Energy bounds for the spin-½ Heisenberg chain with bonds from the substitution A → AB, B → BAAA

An infinite chain has spins Sₙ of length ½ (ħ = 1). A bond of type A adds 0.75 Sₙ·Sₙ₊₁ to H, and one of type B adds Sₙ·Sₙ₊₁. The letters are those of the infinite word that A → AB, B → BAAA generates. Bound the ground-state energy per site, e.

Bounds are rounded outwards (lower ones down, upper ones up). Gaps come from the printed bounds.

The word begins ABBAAABAAAABABABBAAAABAB. The letter counts transform by [[1, 3], [1, 1]], with leading eigenvalue 1 + √3, so A and B have frequencies (3 − √3)/2 and (−1 + √3)/2. Counting longer words in the substituted ones gives theirs likewise. Share each term equally among the windows of three spins that hold it. H is the sum of the windows' operators, so e is at least the mean of their lowest levels.

bonds | frequency | operator | lowest level
AA | (−1 + √3)/2 | 0.375 S₁·S₂ + 0.375 S₂·S₃ | −0.375
AB | 2 − √3 | 0.375 S₁·S₂ + 0.5 S₂·S₃ | −(7 + 2√13)/32 ≈ −0.4441
BA | 2 − √3 | 0.5 S₁·S₂ + 0.375 S₂·S₃ | −(7 + 2√13)/32 ≈ −0.4441
BB | (−5 + 3√3)/2 | 0.5 S₁·S₂ + 0.5 S₂·S₃ | −0.5

So e ≥ −0.4243.

On five spins equal shares give −0.4091. Shares may depend on the word, if they still add up along the chain. These optimized and rounded ones do better:

bonds | frequency | operator | lowest level
AAAA | (−5 + 3√3)/2 | 0.1 S₁·S₂ + 0.3 S₂·S₃ + 0.25 S₃·S₄ + 0.1 S₄·S₅ | −0.3535
AAAB | (2 − √3)/2 | 0.1 S₁·S₂ + 0.25 S₂·S₃ + 0.2 S₃·S₄ + 0.1 S₄·S₅ | −0.3061
AABA | (9 − 5√3)/4 | 0.15 S₁·S₂ + 0.3 S₂·S₃ + 0.45 S₃·S₄ + 0.2 S₄·S₅ | −0.5194
AABB | (−5 + 3√3)/4 | 0.15 S₁·S₂ + 0.3 S₂·S₃ + 0.35 S₃·S₄ + 0.2 S₄·S₅ | −0.4677
ABAA | (7 − 4√3)/2 | 0.15 S₁·S₂ + 0.35 S₂·S₃ + 0.25 S₃·S₄ + 0.15 S₄·S₅ | −0.4269
ABAB | (2 − √3)/2 | 0.15 S₁·S₂ + 0.3 S₂·S₃ + 0.15 S₃·S₄ + 0.1 S₄·S₅ | −0.3361
ABBA | (−5 + 3√3)/2 | 0.15 S₁·S₂ + 0.35 S₂·S₃ + 0.3 S₃·S₄ + 0.15 S₄·S₅ | −0.4455
BAAA | (2 − √3)/2 | 0.1 S₁·S₂ + 0.2 S₂·S₃ + 0.2 S₃·S₄ + 0.1 S₄·S₅ | −(2 + √13)/20 ≈ −0.2803
BABA | (9 − 5√3)/4 | 0.15 S₁·S₂ + 0.25 S₂·S₃ + 0.45 S₃·S₄ + 0.2 S₄·S₅ | −0.5030
BABB | (−5 + 3√3)/4 | 0.15 S₁·S₂ + 0.25 S₂·S₃ + 0.35 S₃·S₄ + 0.2 S₄·S₅ | −0.4463
BBAA | (−5 + 3√3)/2 | 0.2 S₁·S₂ + 0.4 S₂·S₃ + 0.3 S₃·S₄ + 0.15 S₄·S₅ | −0.4922

So e ≥ −0.3973.

From above, cut the chain into blocks in symmetrized ground states, so that cut bonds average to zero. For example, open blocks have ground energies −0.563 for A, −0.750 for B, −1.212 for AAA, −1.385 for AAB, −1.286 for ABA, −1.448 for ABB and −1.563 for BAB. Optimized cuts give e ≤ −0.324 for blocks of up to 2 spins, −0.350 for 4, −0.359 for 6, −0.363 for 8, −0.366 for 10, −0.368 for 12 and −0.370 for 14. With up to six, the main blocks are BBAAA (37% of the spins), ABAAA (22%) and BAB (12%). After 7 substitutions A and B become blocks of 896 and 1552 spins that tile the chain with the frequencies of A and B. On them, matrix-product states of bond dimension 16 have energies of at most −338.12 and −586.14, so the mean energy over the mean length gives e ≤ −0.3775.

In the optimized lower bounds below, each window may pass to the next any operator on their common spins, which can beat the shares printed above. A gap is the distance to −0.3775, as a fraction of |e| ≈ 0.3775.

spins | words | equal shares | gap | optimized | gap | time
3 | 4 | −0.4243 | 12% | −0.4243 | 12% | 0.1 s
4 | 7 | −0.455 | 21% | −0.423 | 12% | 0.3 s
5 | 11 | −0.4091 | 8.4% | −0.397 | 5.2% | 0.7 s
6 | 15 | −0.422 | 12% | −0.396 | 4.9% | 2 s
7 | 19 | −0.402 | 6.5% | −0.3871 | 2.5% | 3 s
8 | 22 | −0.409 | 8.3% | −0.3869 | 2.5% | 20 s

Hence −0.3869 ≤ e ≤ −0.3775. The lower bound comes from the optimized windows of eight spins in this table, by a separate certificate that is not printed.